47 particles with the inverse-cube repulsion 1/r³ in a periodic 2D cell

47 identical classical particles lie in a periodic cell of area 47, which is a square. They and their images interact by v(r) = 1/r³. Enclose e₀, the least value of the energy per particle e.

Bounds, including those on the frustration, are rounded outwards (lower ones down, upper ones up). Gaps come from the printed bounds.

The edges are 6.856, 6.856, and the wave exp(2πik·x) with indices (n₁ n₂) has k² = q/47, where q = n₁² + n₂². Take Ewald's split v = s + w with s = ∫ exp(−τr²) τ^(1/2) dτ/Γ(3/2) over τ > π, and let a hat denote the Fourier transform. Then e = b + ½ Σ s(r) + ½ Σ m ŵ(k). The first sum is over a particle's partners and images, averaged over particles, and the second over k ≠ 0, with m = |Σ exp(2πik·x)|²/2209. The constant is b = [ŵ(0) − w(0)]/2 = 4.18879. Both sums are nonnegative, so e₀ ≥ 4.188.

A Bravais lattice fits if its reciprocal basis has integer indices with determinant ±47. The best found are:
basis | q | first three r (partners) | ½ Σ s | ½ Σ m ŵ | e, at most
(1 7) (7 2) | 50, 53 | 1.031 (2), 1.062 (2), 1.139 (2) | 0.16224 | 0.10602 | 4.4571
(4 5) (7 −3) | 41, 58 | 0.934 (2), 1.111 (2), 1.246 (2) | 0.2200 | 0.1353 | 4.5441
(1 6) (8 1) | 37, 65 | 0.887 (2), 1.176 (2), 1.255 (2) | 0.2824 | 0.1655 | 4.637
(5 3) (4 −7) | 34, 65 | 0.851 (2), 1.176 (2), 1.437 (2) | 0.362 | 0.203 | 4.754
None of 304 numerical descents beats the first.

Following Delsarte and Yudin, move a function g(x) = Σ g_k cos(2πk·x)/47 from the first sum to the second. Both stay nonnegative if g lies below s summed over images and g_k ≥ −ŵ(k), and the bound rises by [g₀ − g(0)]/2. Linear programs find g, and Taylor bounds on boxes prove the inequality. Gaps are relative to the 0.268 between b and the upper bound. Unused waves have g_k = 0, so their ½ Σ m ŵ is dropped, which is listed for the best trial on the same scale. The relaxed (dual) optimum can give an unused wave an impossible m ≤ −0.002, and the first with k² < 5.5 is named.
q up to | waves | lower bound | gap | dropped | violated | seconds
13 | 44 | 4.209 | 93% | 40% | m(4 0) = −0.25 | 0.1
29 | 96 | 4.309 | 55% | 40% | m(4 4) = −0.39 | 0.2
52 | 168 | 4.341 | 43% | 22% | m(8 1) = −0.11 | 0.8
104 | 332 | 4.4472 | 3.7% | under 0.1% | m(9 5) = −0.14 | 0.6
157 | 496 | 4.4502 | 2.6% | under 0.1% | m(10 8) = −0.066 | 1.3
234 | 748 | 4.4503 | 2.5% | under 0.1% | m(15 4) = −0.089 | 1.3
So 4.4503 ≤ e₀ ≤ 4.4571.

Some waves of the best certificate, with m averaged over those related by symmetry (uncertified; 0 means zero within the solvers' tolerance):
indices | number | q | k | ŵ | ŵ + g_k | m, relaxed | m, trial
(1 0) | 4 | 1 | 0.146 | 7.64 | 8.44 | 0 | 0
(1 1) | 4 | 2 | 0.206 | 6.07 | 6.80 | 0 | 0
(2 0) | 4 | 4 | 0.292 | 4.27 | 4.87 | 0 | 0
(5 3) | 8 | 34 | 0.851 | 0.186 | 0.116 | 0 | 0
(6 0) | 4 | 36 | 0.875 | 0.157 | 0.0825 | 0 | 0
(6 1) | 8 | 37 | 0.887 | 0.144 | 0.0706 | 0 | 0
(6 2) | 8 | 40 | 0.923 | 0.111 | 0.0428 | 0 | 0
(5 4) | 8 | 41 | 0.934 | 0.102 | 0.0339 | 0 | 0
(6 3) | 8 | 45 | 0.978 | 0.0730 | 0.015 | 0 | 0
(7 0) | 4 | 49 | 1.021 | 0.0524 | 0.00061 | 0 | 0
(5 5) | 4 | 50 | 1.031 | 0.0483 | 0 | 0.052 | 0
(7 1) | 8 | 50 | 1.031 | 0.0483 | 0 | 0.064 | 0.25
(6 4) | 8 | 52 | 1.052 | 0.0410 | 0 | 0.16 | 0
(7 2) | 8 | 53 | 1.062 | 0.0378 | 0 | 0.27 | 0.25
(7 3) | 8 | 58 | 1.111 | 0.0252 | 0 | 0.059 | 0
(6 5) | 8 | 61 | 1.139 | 0.0199 | 0 | 0.11 | 0.25
(8 0) | 4 | 64 | 1.167 | 0.0156 | 0 | 0.14 | 0
(7 4) | 8 | 65 | 1.176 | 0.0145 | 0.0033 | 0 | 0
(8 1) | 8 | 65 | 1.176 | 0.0145 | 0.00091 | 0 | 0
(8 2) | 8 | 68 | 1.203 | 0.0114 | 0.0038 | 0 | 0
(9 8) | 8 | 145 | 1.756 | 3.50×10⁻⁵ | 0.00095 | 0 | 0.25
Over all waves, and from unrounded values, the trial's ½ Σ (ŵ + g_k) m is 15% of the gap, with 14% from (9 8), and its pairs' s − g is the rest.

The infinite triangular crystal has e = 4.4464. This cell provably frustrates it, by between 0.0039 and 0.011 per particle.